A Delsarte–Yudin test of the harmonic frame {0, 1, 2, 4, 8} modulo 10 as a ground state of 1/r⁴ on ℂP⁴

N = 10 pure states of a system with 5 levels act as classical particles. Unit vectors x and y have the distance r = √(1 − |⟨x,y⟩|²). The energy E sums 1/r⁴ over all 45 pairs, and E₀ is its minimum. The candidate is the states with amplitudes ω^(ja)/√5, where ω = exp(2πi/10), a runs over 0, 1, 2, 4, 8, and j = 0, …, 9.

Bounds are rounded outwards (lower ones down, upper ones up). Unlike other decimals, differences from a bound (also as percentages) use its printed value.

Among the a, the differences 1, 2, …, 5 modulo 10 occur 2, 3, 2, 3, 0 times. So |Σ ω^(ja)|² = 4, 0, 4, 0, 9 for j = 1, …, 5, and dividing by 25 gives the squared overlaps.

With t = |⟨x,y⟩|², a pair has f(t) = 1/(1 − t)². The zonal polynomials of ℂP⁴ are P₁ = (5t − 1)/4, P₂ = (21t² − 12t + 1)/10, P₃ = (84t³ − 84t² + 21t − 1)/20, P₄ = (330t⁴ − 480t³ + 216t² − 32t + 1)/35, … Decimals are calculated from unrounded values, and then rounded.
t | partners n | f | P₁ | P₂ | P₃ | P₄
0 | 4 | 1 | −1/4 | 1/10 | −1/20 | 1/35
4/25 | 4 | 625/441 | −1/20 | −239/6250 | 8651/312500 | −3797/390625
9/25 | 1 | 625/256 | 1/5 | −187/3125 | −1591/78125 | 48551/2734375
So E/N = ½ Σ n f = 1367209/225792. The candidate's structure factors S_k = 1 + Σ n P_k are S₁ = 0, S₂ = 742/625, S₃ = 13912/15625, S₄ = 597822/546875, so it's a 1-design. Any configuration's S_k are sums of squares, and for h = Σ c_k P_k,
2E/N = 10c₀ − h(1) + Σ n (f − h) + Σ_(k≥1) c_k S_k.
A bound needs h ≤ f and c₁, c₂, … ≥ 0.

Interpolating f at its own 0, 4/25, 4/25, 9/25, 9/25 gives Newton coefficients 1, 1150/441, 44375/9261, 10.947, 22.511, and h = 1.877 + 5.878 P₁ + 8.6221 P₂ + 6.7578 P₃ + 2.3875 P₄. It proves E₀/N ≥ −3.377, and misses the candidate by (c₂S₂ + c₃S₃ + c₄S₄)/2 ≈ 9.43.

With S₁ = 0 the 9 partners have the mean t = 1/9, so Jensen's inequality suggests a tangent there. At t = 1/9, f = 81/64 and f′ = 729/256, so the tangent is h = 243/160 + (729/320) P₁. The slack f − h = (81/256)(t − 1/9)²(13 − 9t)/(1 − t)² is nonnegative on [0, 1). Hence E₀/N ≥ (10c₀ − h(1))/2 = (10 × 243/160 − 243/64)/2, and
5.695 ≤ E₀/N ≤ 6.056.

These bounds differ by 0.361, which is 12% of the 2.94 saved over random positions. Of the slack, 28.2% comes from t = 0, 6.9% from t = 4/25 and 64.9% from t = 9/25. The candidate is not a ground state: numerical descent reaches a verified E/N ≤ 5.696, which is below the candidate's E/N by 0.359, or 99% of the gap. So 5.695 ≤ E₀/N ≤ 5.696.